Anticommutation bounds for the Kitaev model in a field on an edge-capped square

With Pauli matrices X, Y, Z on 5 sites, H is the sum of
−3XᵢXⱼ on i–j = 1–4, 2–5
−YᵢYⱼ on i–j = 1–5, 2–3
−2ZᵢZⱼ on i–j = 1–2, 3–4
−2Zᵢ on every site
Bound its lowest eigenvalue E₀.

Bounds, including those on the stars' eigenvalues, are rounded outwards (lower ones down, upper ones up). Percentages come from the printed bounds.

The 11 terms alone give E₀ ≥ −2×3 − 2×1 − 7×2 = −22. If strings P anticommute in pairs, (Σ cP)² = Σ c². Split H into such groups, and add up their minima:
  −3X₁X₄ − Y₁Y₅ − 2Z₁Z₂ ≥ −√14
  −3X₂X₅ − Y₂Y₃ − 2Z₂ ≥ −√14
  the 5 terms left, one by one, ≥ −10
So E₀ ≥ −2×√14 − 5×2 ≥ −17.484.

Halving some terms between two groups does better:
  −1.5X₁X₄ − 0.5Y₁Y₅ − 2Z₁Z₂ ≥ −√6.5
  −1.5X₁X₄ − 0.5Y₁Y₅ − 2Z₁ ≥ −√6.5
  −1.5X₂X₅ − 0.5Y₂Y₃ − 2Z₂ ≥ −√6.5
  −1.5X₂X₅ − 2Z₅ ≥ −2.5
  −0.5Y₂Y₃ − 2Z₃Z₄ ≥ −√4.25
  −2Z₃ ≥ −2
  −2Z₄ ≥ −2
So E₀ ≥ −3×√6.5 − 2.5 − √4.25 − 2×2 ≥ −16.211.

Or split H into stars, each with the field on a site and half of each of its bonds. Their lowest eigenvalues are at least −3.392 for {1,2}, −3.042 for {3}, −3.355 for {4} and −2.55 for {5}, so E₀ ≥ −15.731.

From above, take a stabilizer state with Z₁ = Z₂ = Z₃ = Z₄ = Z₅ = +1. Then Z₁Z₂ = Z₁·Z₂ = +1 and Z₃Z₄ = Z₃·Z₄ = +1. The other 4 terms average 0, as each anticommutes with one of these (X₁X₄ with Z₁, X₂X₅ with Z₂, Y₁Y₅ with Z₁, Y₂Y₃ with Z₂). So E₀ ≤ −7×2 = −14.

Diagonalization certifies −15.39996 ≤ E₀ ≤ −15.39995. Relative to that upper bound, the groups are 5.3% off, the stars 2.1% and the stabilizer state 9.1%. A moment bound minimizes ⟨H⟩ requiring only ⟨O†O⟩ ≥ 0, for O in the span of 1 and:
  the 15 single Paulis (35 moments after symmetry): E₀ ≥ −16.165, 5.0% off
  the 11 terms, knowing only which anticommute (Lovász): E₀ ≥ −15.590, 1.2% off
  the terms, with their true products (43 moments): E₀ ≥ −15.460, 0.39% off
  + all strings on a site or bond (210 moments): E₀ ≥ −15.39996, <0.001% off
  + products of touching terms (224 moments): E₀ ≥ −15.39996, <0.001% off
  + products of any two terms (261 moments, 0.1 s): E₀ ≥ −15.39996, <0.001% off

Uncertified means of each type of term:
term | Lovász | last relaxation | a ground state
XX | 0.443 | 0.405 | 0.405
YY | 0.169 | 0.129 | 0.129
ZZ | 0.887 | 0.873 | 0.873
Z | 0.905 | 0.922 | 0.922